Moment hierarchy for the mixed-field Ising antiferromagnet on the stacked square-kagome lattice, J = (1, 1, 1, 1), g = 5, h = 2

Spins 1/2 with Pauli matrices X, Y, Z sit on the infinite stacked square-kagome lattice (identical layers directly above each other). Its 3D cell has six sites (A1, A2, B1 to B4), and B2(0,1,0) is B2 shifted by (0,1,0) cells. Each cell's 18 bonds form four symmetry classes:
class 1, J₁ = 1: A1–B1, A1–B2(0,1,0), A1–B3, A1–B4(0,1,0), A2–B1(−1,0,0), A2–B2(−1,0,0), A2–B3, A2–B4 (in a layer, making sheets)
class 2, J₂ = 1: B1–B2, B1–B3, B2–B4, B3–B4 (in a layer, making squares)
class 3, J₃ = 1: A1–A1(0,0,1), A2–A2(0,0,1) (between layers, making chains)
class 4, J₄ = 1: B1–B1(0,0,1), B2–B2(0,0,1), B3–B3(0,0,1), B4–B4(0,0,1) (between layers, making chains)
H = Σ J ZᵢZⱼ − h Σ Xᵢ − g Σ Zᵢ counts each bond once, with g = 5 and h = 2. Bound the ground-state energy per site, e.

Bounds and proved ranges are rounded outwards (lower ends down, upper ends up). Gaps and percentages come from the printed numbers.

Let z₁, z₂, z₃, z₄ be the means of ⟨ZZ⟩ over each class, x(A), x(B) those of ⟨X⟩ over each letter's sites and m(A), m(B) those of ⟨Z⟩ over each letter's sites. Then e = (4/3)z₁ + (2/3)z₂ + (1/3)z₃ + (2/3)z₄ − (2/3)x(A) − (4/3)x(B) − (5/3)m(A) − (10/3)m(B). Squares give a first bound. Products are symmetrized, so that anticommuting strings cancel, and a string outside H is bounded by ±1.
Call A1 site 0 and B1, B3, B2(0,1,0), B4(0,1,0), A1(0,0,1), A1(0,0,−1) sites 1 to 6, with T₁ = Z₀Z₁+Z₀Z₂+Z₀Z₃+Z₀Z₄, T₂ = Z₀Z₅+Z₀Z₆, T₃ = X₀ and T₄ = Z₀. For V = −1.22 − 0.17 T₁ − 0.18 T₂ + 0.74 T₃ + T₄,
  0 ≤ V² = 1.4884 + 0.4148 T₁ + 0.4392 T₂ − 1.8056 T₃ − 2.44 T₄ + 0.0289 T₁² + 0.0612 T₁T₂ − 0.2516 T₁T₃ − 0.34 T₁T₄ + 0.0324 T₂² − 0.2664 T₂T₃ − 0.36 T₂T₄ + 0.5476 T₃² + 1.48 T₃T₄ + T₄².
On average T₁ = 4z₁, T₂ = 2z₃, T₃ = x(A), T₄ = m(A), T₁² ≤ 12 + 4z₂, T₁T₂ ≤ 8, T₁T₃ = 0, T₁T₄ = 4m(B), T₂² ≤ 4, T₂T₃ = 0, T₂T₄ = 2m(A), T₃² = 1, T₃T₄ = 0 and T₄² = 1, so 1.6592 z₁ + 0.1156 z₂ + 0.8784 z₃ − 1.8056 x(A) − 3.16 m(A) − 1.36 m(B) ≥ −4.002.
Call B1 site 0 and A1, A2(1,0,0), B2, B3, B1(0,0,1), B1(0,0,−1) sites 1 to 6, with T₁ = Z₀Z₁+Z₀Z₂, T₂ = Z₀Z₃+Z₀Z₄, T₃ = Z₀Z₅+Z₀Z₆, T₄ = X₀ and T₅ = Z₀. For V = −1.22 − 0.17 T₁ − 0.17 T₂ − 0.18 T₃ + 0.74 T₄ + T₅,
  0 ≤ V² = 1.4884 + 0.4148 T₁ + 0.4148 T₂ + 0.4392 T₃ − 1.8056 T₄ − 2.44 T₅ + 0.0289 T₁² + 0.0578 T₁T₂ + 0.0612 T₁T₃ − 0.2516 T₁T₄ − 0.34 T₁T₅ + 0.0289 T₂² + 0.0612 T₂T₃ − 0.2516 T₂T₄ − 0.34 T₂T₅ + 0.0324 T₃² − 0.2664 T₃T₄ − 0.36 T₃T₅ + 0.5476 T₄² + 1.48 T₄T₅ + T₅².
On average T₁ = 2z₁, T₂ = 2z₂, T₃ = 2z₄, T₄ = x(B), T₅ = m(B), T₁² ≤ 4, T₁T₂ ≤ 2 + 2z₁, T₁T₃ ≤ 4, T₁T₄ = 0, T₁T₅ = 2m(A), T₂² ≤ 4, T₂T₃ ≤ 4, T₂T₄ = 0, T₂T₅ = 2m(B), T₃² ≤ 4, T₃T₄ = 0, T₃T₅ = 2m(B), T₄² = 1, T₄T₅ = 0 and T₅² = 1, so 0.9452 z₁ + 0.8296 z₂ + 0.8784 z₄ − 1.8056 x(B) − 0.68 m(A) − 3.84 m(B) ≥ −4.002.
Multiplying by 0.3687 and 0.7375 and adding gives e ≥ −4.42702 + R, with the remainder R = 0.02451 z₁ + 0.01222 z₂ + 0.00947 z₃ + 0.01885 z₄ − 0.00095 x(A) − 0.00171 x(B) − 0.00008 m(A) + 0.0001 m(B) (rounded away from zero). Since z₁ ≥ −1, z₂ ≥ −1, z₃ ≥ −1, z₄ ≥ −1, x(A) ≤ 1, x(B) ≤ 1, m(A) ≤ 1 and m(B) ≥ −1, R ≥ −0.06789. So e ≥ −4.4950.

Any state bounds e from above. These repeat a unit along the given cell vectors, perhaps with commuting or disjoint gates on top, so that interval arithmetic can evaluate them on the infinite lattice.
optimized unit | repeated by | e ≤
twelve unentangled spins | (1,0,0) (0,1,0) (0,0,2) | −3.5233
six spins with 18 commuting gates exp(−iθSᶻSᶻ), one a bond, in local axes | (1,0,0) (0,1,0) (0,0,1) | −3.5935
one 12-site cluster | (1,0,0) (0,1,0) (0,0,2) | −3.5938
one 12-site cluster joined by three 4-site gates | (1,0,0) (0,1,0) (0,0,2) | −3.6329

The matrix ⟨P†Q⟩ over any list of operators is positive semidefinite in every state. A ground state averaged over symmetries keeps its energy, so entries can be equated under translations and 16 point operations, and many vanish or coincide by spin symmetries and time reversal. Optimizing over the remaining entries, or moments, is a semidefinite program, whose dual certificate is verified in interval arithmetic. Lists are centred on A1 and B1, with 1 included, and reach is the sum of an operator's sites' distances from the centre, in bonds. For example, with A1, B1, A1(0,0,1), B3 as sites 0 to 3, the matrix's real part includes
P \ Q | Z₀ | Z₁ | Z₂ | Z₃ | iY₀
Z₀ | 1 | z₁ | z₃ | z₁ | x(A)
Z₁ | z₁ | 1 | ⟨Z₁Z₂⟩ | z₂ | 0
Z₂ | z₃ | ⟨Z₁Z₂⟩ | 1 | ⟨Z₁Z₂⟩ | 0
Z₃ | z₁ | z₂ | ⟨Z₁Z₂⟩ | 1 | 0
iY₀ | x(A) | 0 | 0 | 0 | 1

rung | operators added (how many at each centre) | moments | e ≥ | relative gap to −3.6329 | seconds
1 | X, Y, Z to reach 1 (21+21); H's own bond strings to reach 1 (6+6) | 86 | −3.7351 | 2.8% | <0.1
2 | X, Y, Z to reach 2 (75+72); H's own bond strings to reach 2 (8+8) | 349 | −3.7033 | 1.9% | 0.3
3 | other Pauli strings on bonds to reach 2 (64+64) | 1191 | −3.6634 | 0.84% | 2
4 | X, Y, Z to reach 3 (183+180); H's own bond strings to reach 5 (106+102) | 4214 | −3.6585 | 0.70% | 34

Starting from rung 3's −3.6634, each group of operators is either dropped or extended by one shell, and the extensions' gains were used to choose rung 4:
operators | e ≥ if dropped | next reach (how many) | moments | e ≥ if extended
X, Y, Z | −3.7068 | 3 (183+180) | 2524 | −3.6598
H's own bond strings | −3.6641 | 3 (34+34) | 1643 | −3.6627
other Pauli strings on bonds | −3.7033 | not run | – | –
Dropping X, Y, Z costs most, 0.0434 or 142% of that rung's gap. Of the extensions that were run, that of X, Y, Z gains most, 0.0036 or 12% of that rung's gap.

Rung 4 raises the −4.4950 worked out above to −3.6585, with a separate certificate that isn't printed. So −3.6585 ≤ e ≤ −3.6329, which is 0.1096 to 0.1352 below the unentangled state's −3.5233. Minimizing and maximizing a mean under rung 3 and e ≤ −3.6329 bounds it too.
symmetry-averaged mean | rung 4, uncertified | best trial state | proved range
z₁ | 0.159 | 0.228 | −0.043 to 0.313
z₂ | 0.155 | 0.193 | −0.127 to 0.366
z₃ | 0.138 | 0.211 | not run
z₄ | 0.135 | 0.191 | not run
x(A) | 0.768 | 0.789 | not run
x(B) | 0.768 | 0.790 | not run
m(A) | 0.516 | 0.547 | not run
m(B) | 0.514 | 0.532 | 0.370 to 0.637
ZZ on A1–B1(0,0,1) (2 steps) | 0.313 | not run | 0.206 to 0.418
ZZ on A1–A1(0,0,2) (2 steps) | 0.318 | not run | −0.014 to 0.607
ZZ on A1–B2(0,0,1) (3 steps) | 0.252 | not run | −0.006 to 0.431
ZZ on A1–B1(0,0,2) (3 steps) | 0.243 | not run | not run
ZZ on A1–B2(0,0,2) (4 steps) | 0.279 | not run | not run

At other values of h, rung 3 and a state with commuting gates, its repeating unit and angles chosen afresh for each row, give these bounds, beside some of the rung's uncertified means:
h | e ≥ | e ≤ | relative gap | x(A) | x(B) | ZZ on A1–B1(0,0,1)
0.5 | −2.7461 | −2.7283 | 0.65% | 0.33 | 0.33 | 0.34
1 | −2.9773 | −2.9180 | 2.0% | 0.57 | 0.57 | 0.34
1.5 | −3.2965 | −3.2339 | 1.9% | 0.70 | 0.70 | 0.34
2.5 | −4.0565 | −4.0310 | 0.63% | 0.80 | 0.80 | 0.29
3 | −4.4659 | −4.4480 | 0.40% | 0.83 | 0.83 | 0.26
4 | −5.3171 | −5.3070 | 0.19% | 0.87 | 0.87 | 0.22